A ground-state mean from energy bounds: a cluster–Ising model on a star with three arms

Each site has a spin ½ with Pauli matrices X, Y, Z, and a string is a product of these. Enclose ⟨O⟩ in any ground state, for
  (a) H = −3X₁Z₂Z₃Z₄ − Z₁X₂ − Z₁X₃ − 2Z₁X₄ − 4X₁X₂ − 4X₁X₃ − 4X₁X₄
    O = X₁Z₂Z₃Z₄
  (b) H = −X₁Z₂Z₃Z₄ − 4Z₁X₂ − 4Z₁X₃ − 4Z₁X₄ − Y₁Y₂ − Y₁Y₃ − Y₁Y₄
    O = Y₁Y₂ + Y₁Y₃ + Y₁Y₄
  (c) H = −X₁Z₂Z₃Z₄ − Z₁X₂ − Z₁X₃ − Z₁X₄ − X₁X₂ − X₁X₃ − X₁X₄
    O = X₁Z₂Z₃Z₄

Bounds are rounded outwards (lower ones down, upper ones up). Percentages come from the rounded numbers as printed.

(a) For an upper bound, start from the state with Z₁X₂ = Z₁X₃ = Z₁X₄ = X₁Z₂Z₃Z₄ = 1. With c = cos θ and s = sin θ, U = exp(iθG/2) has U†PU = cP + i·sPG if P anticommutes with G. Apply U for
  G = Y₁, c₁ = 3/5, s₁ = −4/5
Only products of the fixed strings have nonzero means in the starting state, so ⟨X₁Z₂Z₃Z₄⟩ = ⟨Z₁X₂⟩ = ⟨Z₁X₃⟩ = ⟨Z₁X₄⟩ = c₁ = 3/5, ⟨X₁X₂⟩ = ⟨X₁X₃⟩ = ⟨X₁X₄⟩ = −s₁ = 4/5. This gives ⟨H⟩ = −3·(3/5) − 3/5 − 3/5 − 2·(3/5) − 4·(4/5) − 4·(4/5) − 4·(4/5) = −69/5 = −13.8.

If K = H + λO has ⟨K⟩ ≥ L in every state, then in a ground state λ⟨O⟩ is at least L minus the trial energy.

For λ = 2, K = −X₁Z₂Z₃Z₄ − Z₁X₂ − Z₁X₃ − 2Z₁X₄ − 4X₁X₂ − 4X₁X₃ − 4X₁X₄. On any set of mutually anticommuting strings P, Σ⟨P⟩² ≤ 1, because the operator Σ⟨P⟩P has the mean Σ⟨P⟩² and squares to that same number. These inequalities can be added with weights. The weighted sets
  2 × {Z₁X₂, X₁X₂}
  1 × {Z₁X₂, X₁X₃}
  3 × {Z₁X₃, X₁X₂}
  4 × {Z₁X₄, X₁X₃}
  2 × {Z₁X₄, X₁X₄}
  3 × {X₁Z₂Z₃Z₄, X₁X₄}
add up to 3⟨X₁Z₂Z₃Z₄⟩² + 3⟨Z₁X₂⟩² + 3⟨Z₁X₃⟩² + 6⟨Z₁X₄⟩² + 5⟨X₁X₂⟩² + 5⟨X₁X₃⟩² + 5⟨X₁X₄⟩² ≤ 15. By Cauchy–Schwarz, with each squared coupling divided by its coefficient in that sum,
  ⟨K⟩² ≤ 15·(1/3 + 1/3 + 1/3 + 4/6 + 16/5 + 16/5 + 16/5) = 169,
so ⟨O⟩ ≥ (−√169 + 13.8)/2 ≥ 0.400.

For λ = −2, K = −5X₁Z₂Z₃Z₄ − Z₁X₂ − Z₁X₃ − 2Z₁X₄ − 4X₁X₂ − 4X₁X₃ − 4X₁X₄. The weighted sets
  1 × {Z₁X₂, X₁X₃}
  1 × {Z₁X₃, X₁X₂}
  2 × {Z₁X₄, X₁X₃}
  2 × {X₁Z₂Z₃Z₄, X₁X₂}
  3 × {X₁Z₂Z₃Z₄, X₁X₄}
add up to 5⟨X₁Z₂Z₃Z₄⟩² + ⟨Z₁X₂⟩² + ⟨Z₁X₃⟩² + 2⟨Z₁X₄⟩² + 3⟨X₁X₂⟩² + 3⟨X₁X₃⟩² + 3⟨X₁X₄⟩² ≤ 9. By Cauchy–Schwarz,
  ⟨K⟩² ≤ 9·(25/5 + 1 + 1 + 4/2 + 16/3 + 16/3 + 16/3) = 225,
so ⟨O⟩ ≤ (√225 − 13.8)/2 ≤ 0.600.

Hence 0.400 ≤ ⟨O⟩ ≤ 0.600, which is 10% of [−1, 1]. Numerically (uncertified) ⟨O⟩ ≈ 0.504.

(b) For an upper bound, take the state with Z₁X₂ = Z₁X₃ = Z₁X₄ = X₁Z₂Z₃Z₄ = 1. Only products of the fixed strings have nonzero means, so ⟨Y₁Y₂⟩ = ⟨Y₁Y₃⟩ = ⟨Y₁Y₄⟩ = 0. This gives ⟨H⟩ = −1 − 4 − 4 − 4 = −13.

For λ = 1, K = −X₁Z₂Z₃Z₄ − 4Z₁X₂ − 4Z₁X₃ − 4Z₁X₄. The weighted sets
  4 × {Z₁X₂}
  4 × {Z₁X₃}
  4 × {Z₁X₄}
  1 × {X₁Z₂Z₃Z₄}
add up to ⟨X₁Z₂Z₃Z₄⟩² + 4⟨Z₁X₂⟩² + 4⟨Z₁X₃⟩² + 4⟨Z₁X₄⟩² ≤ 13. By Cauchy–Schwarz,
  ⟨K⟩² ≤ 13·(1 + 16/4 + 16/4 + 16/4) = 169,
so ⟨O⟩ ≥ (−√169 + 13) ≥ 0.000.

For λ = −1, K = −X₁Z₂Z₃Z₄ − 4Z₁X₂ − 4Z₁X₃ − 4Z₁X₄ − 2Y₁Y₂ − 2Y₁Y₃ − 2Y₁Y₄. The weighted sets
  4 × {Z₁X₃, Y₁Y₂}
  4 × {Z₁X₄, Y₁Y₃}
  1 × {X₁Z₂Z₃Z₄}
  4 × {Z₁X₂, Y₁Y₄}
add up to ⟨X₁Z₂Z₃Z₄⟩² + 4⟨Z₁X₂⟩² + 4⟨Z₁X₃⟩² + 4⟨Z₁X₄⟩² + 4⟨Y₁Y₂⟩² + 4⟨Y₁Y₃⟩² + 4⟨Y₁Y₄⟩² ≤ 13. By Cauchy–Schwarz,
  ⟨K⟩² ≤ 13·(1 + 16/4 + 16/4 + 16/4 + 4/4 + 4/4 + 4/4) = 208,
so ⟨O⟩ ≤ (√208 − 13) ≤ 1.423.

Hence 0.000 ≤ ⟨O⟩ ≤ 1.423, which is 24% of [−3, 3]. Numerically ⟨O⟩ ≈ 0.309.

(c) For an upper bound, start from the state with Z₁X₂ = Z₁X₃ = Z₁X₄ = X₁Z₂Z₃Z₄ = 1. Apply U for
  G = Y₁, c₁ = 4/5, s₁ = −3/5
Then ⟨X₁Z₂Z₃Z₄⟩ = ⟨Z₁X₂⟩ = ⟨Z₁X₃⟩ = ⟨Z₁X₄⟩ = c₁ = 4/5, ⟨X₁X₂⟩ = ⟨X₁X₃⟩ = ⟨X₁X₄⟩ = −s₁ = 3/5. This gives ⟨H⟩ = −4/5 − 4/5 − 4/5 − 4/5 − 3/5 − 3/5 − 3/5 = −5.

For λ = 1/2, K = −(1/2)X₁Z₂Z₃Z₄ − Z₁X₂ − Z₁X₃ − Z₁X₄ − X₁X₂ − X₁X₃ − X₁X₄. The weighted sets
  6 × {Z₁X₂, X₁X₃}
  6 × {Z₁X₃, X₁X₂}
  1 × {Z₁X₄, X₁X₂}
  1 × {Z₁X₄, X₁X₃}
  4 × {Z₁X₄, X₁X₄}
  3 × {X₁Z₂Z₃Z₄, X₁X₄}
add up to 3⟨X₁Z₂Z₃Z₄⟩² + 6⟨Z₁X₂⟩² + 6⟨Z₁X₃⟩² + 6⟨Z₁X₄⟩² + 7⟨X₁X₂⟩² + 7⟨X₁X₃⟩² + 7⟨X₁X₄⟩² ≤ 21. By Cauchy–Schwarz,
  ⟨K⟩² ≤ 21·((1/4)/3 + 1/6 + 1/6 + 1/6 + 1/7 + 1/7 + 1/7) = 85/4,
so ⟨O⟩ ≥ (−√(85/4) + 5)/(1/2) ≥ 0.780.

For λ = −1/2, K = −(3/2)X₁Z₂Z₃Z₄ − Z₁X₂ − Z₁X₃ − Z₁X₄ − X₁X₂ − X₁X₃ − X₁X₄. The weighted sets
  2 × {Z₁X₂, X₁X₃}
  2 × {Z₁X₃, X₁X₂}
  1 × {Z₁X₄, X₁X₂}
  1 × {Z₁X₄, X₁X₃}
  3 × {X₁Z₂Z₃Z₄, X₁X₄}
add up to 3⟨X₁Z₂Z₃Z₄⟩² + 2⟨Z₁X₂⟩² + 2⟨Z₁X₃⟩² + 2⟨Z₁X₄⟩² + 3⟨X₁X₂⟩² + 3⟨X₁X₃⟩² + 3⟨X₁X₄⟩² ≤ 9. By Cauchy–Schwarz,
  ⟨K⟩² ≤ 9·((9/4)/3 + 1/2 + 1/2 + 1/2 + 1/3 + 1/3 + 1/3) = 117/4,
so ⟨O⟩ ≤ (√(117/4) − 5)/(1/2) ≤ 0.817.

Hence 0.780 ≤ ⟨O⟩ ≤ 0.817, which is 1.9% of [−1, 1]. Numerically ⟨O⟩ ≈ 0.800.